The lowest energy per electron in the pair-hopping model on a chain with pentagons and five sites per cell

Spin-½ electrons move on an infinite one-dimensional lattice with sites A, B, C, D and E in each cell. Each cell's bonds, with the far end's cell offset in brackets, are of four types:
  α: A–B, B–A(1)
  β: A–D
  γ: A–E, A–C(1)
  δ: C–E
Coordination numbers are 5 for A, 2 for B, C and E, and 1 for D.

  H = Σ_bonds [−t T_ij − W P_ij] + Σ_sites U d_i,

with T_ij = Σ_σ (c†_iσ c_jσ + h.c.), n_i = n_i↑ + n_i↓, d_i = n_i↑ n_i↓ and P_ij = c†_i↑ c†_i↓ c_j↓ c_j↑ + h.c. Here t = 1, W = −2 and U = −2. What is the least x = x_c for which H + xN ≥ 0 at every electron number N? Then −x_c is the infimum of the energy per electron.

Bounds are rounded outwards (lower ones down, upper ones up), and Lanczos's values of Δ up. Percentages come from the printed bounds.

A lower bound on x_c. A pair of energy Δ shows that x_c ≥ −Δ/2. At wave number k the one-electron levels solve ε⁵ − (6 + 2 cos k)ε³ + (2 cos k)ε² + (3 + 2 cos k)ε = 0. Apply 3 c†_A↑ c†_A↓ − 2 c†_B↑ c†_B↓ − c†_C↑ c†_C↓ − c†_D↑ c†_D↓ − c†_E↑ c†_E↓, summed over the cells R with phase exp(ikR) at k = 0, to the empty lattice. Lanczos's recursion from this state has the diagonal elements −7, 14/11, 80507/62887, ≈0.30666, ≈−1.2939 and squared couplings 2.75, 5717/484, ≈12.757, ≈6.5554. Numbers marked ≈ are rounded from exact fractions, which the later steps use. Two vectors give Δ = −63/22 − √(8281/484 + 2.75) ≤ −7.3200, and further ones −7.3774, −7.3937 and −7.3973.
A larger basis has every configuration, up to translation, that H reaches in a few steps from a pair within one site. With 143 of them, the lowest Δ is about −7.398 at k = 0, −7.347 at π/6, −7.209 at π/3, −7.029 at π/2, −6.860 at 2π/3, −6.744 at 5π/6 and −6.704 at π. At k = 0 the proved bounds are:
steps | configurations | x_c is at least
1 | 17 | 3.6743
2 | 43 | 3.6967
3 | 67 | 3.6987
4 | 93 | 3.6990
Going on to 293 configurations adds nothing at this precision.
One electron at k = 0 has energy at most −2.8434, so x_c ≥ 2.8434, which is no better.

An upper bound. Spread the terms of one cell of H + xN over equivalent places in a cluster operator h, or in several (I, II, …). The whole is then a positive sum of symmetric copies of these, so if the empty state is lowest in each, it is an exact ground state. The table has the least x for which this was proved, with each type of term's total shared equally and with the shares optimized. In equal sharing, each of several clusters counts once for every symmetric copy that it has per cell. The equivalent sites are C ~ E. Sites are named by position, so B1 is site B of cell 1.
row | sites | bonds | equal weights | optimized | excess over 3.699 | seconds
(a) | A0 D0; C0 E0; A0 E0; A0 B0 | 1β; 1δ; 1γ; 1α | 4.331 | 4.012 | 8.5% | <0.1
(b) | A0 D0 E0; A0 B0 C1; A0 C0 E0 | 1β 1γ; 1α 1γ; 1γ 1δ | 5.226 | 3.989 | 7.8% | 0.2
(c) | A0 C0 E0; A0 B0 D0 | 1γ 1δ; 1α 1β | 4.392 | 3.987 | 7.8% | <0.1
(d) | A0 B0 D0 C1; A0 B0 C1 E1 | 1α 1β 1γ; 1α 1γ 1δ | 4.221 | 3.970 | 7.3% | 0.2
(e) | A0 C0 D0 E0; A0 B0 D0 A1 | 1β 1γ 1δ; 2α 1β | 5.119 | 3.965 | 7.2% | 0.1
(f) | A0 B0 D0 C1 E1 | 1α 1β 1γ 1δ | 4.203 | 3.961 | 7.1% | <0.1
(g) | A0 B0 D0 A1 C1 E1 | 2α 1β 2γ 1δ | 3.865 | 3.733 | 0.92% | 0.5
(h) | A0 B0 D0 A1 C1 D1 E1 | 2α 2β 2γ 1δ | 3.732 | 3.732 | 0.89% | 0.7

Row (a), with sites numbered from 1 as listed, has bonds β 12 in I, δ 12 in II, γ 12 in III and α 12 in IV. At x = 4.02, take
  h on I = −T_12 + 2 P_12 − 0.545 d_1 − 2 d_2 + 0.708 n_1 + 4.02 n_2.
  h on II = −T_12 + 2 P_12 + 2.008(n_1 + n_2)/2.
  h on III = −2 T_12 + 4 P_12 − 0.86 d_1 − 4 d_2 + 1.581 n_1 + 6.032 n_2.
  h on IV = −2 T_12 + 4 P_12 − 0.595 d_1 − 2 d_2 + 1.731 n_1 + 4.02 n_2.
With 1, 2, … electrons the lowest levels are all positive: about 0.43, 0.005, 4.45, 6.91 on I; 0.004, 0.008, 2.01, 4.02 on II; 0.81, 0.009, 6.88, 10.37 on III; 0.57, 0.009, 5.28, 8.91 on IV. So x_c ≤ 4.02. The table's 4.012 has a separate certificate, not shown, with less rounded coefficients.

Row (c) has bonds γ 13, δ 23 in I and α 12, β 13 in II. At x = 3.99, take
  h on I = −2 T_13 − T_23 + 4 P_13 + 2 P_23 − 0.566 d_1 + 1.737 d_2 − 5.737 d_3 + 1.426 n_1 + 0.204 n_2 + 7.776 n_3.
  h on II = −2 T_12 − T_13 + 4 P_12 + 2 P_13 − 1.434 d_1 − 2 d_2 − 2 d_3 + 2.564 n_1 + 3.99 n_2 + 3.99 n_3.
The levels are all positive: about 0.003, 0.004, 0.37, 1.92, 10.37, 14.25 on I; 0.93, 0.004, 4.24, 6.16, 11.82, 15.65 on II. So x_c ≤ 3.99. The table's 3.987 has a separate certificate.

Row (g) has bonds α 12 24, β 13, γ 15 46, δ 56. At x = 3.74, take
  h = −1.348 T_12 − 0.652 T_24 − T_13 − 2.008 T_15 + 0.008 T_46 − T_56 + 2.421 P_12 + 1.579 P_24 + 2 P_13 + 3.316 P_15 + 0.684 P_46 + 2 P_56 − 3.046 d_1 + 1.046 d_4 − 2 d_2 − 4.711 d_5 + 0.711 d_6 − 2 d_3 + 3.594 n_1 + 0.146 n_4 + 3.74 n_2 + 7.175 n_5 + 0.305 n_6 + 3.74 n_3.
The levels are all positive: about 0.004, 0.01, 0.07, 0.52, 1.16, 1.96, 6.09, 7.81, 12.61, 15.23, 23.09, 27.40. So x_c ≤ 3.74. The table's 3.733 has a separate certificate.

Result: 3.699 ≤ x_c ≤ 3.732. So no larger complex can lie more than 0.033 per electron below the best of the trial states. The upper bound comes from row (h), by a separate certificate that is not shown.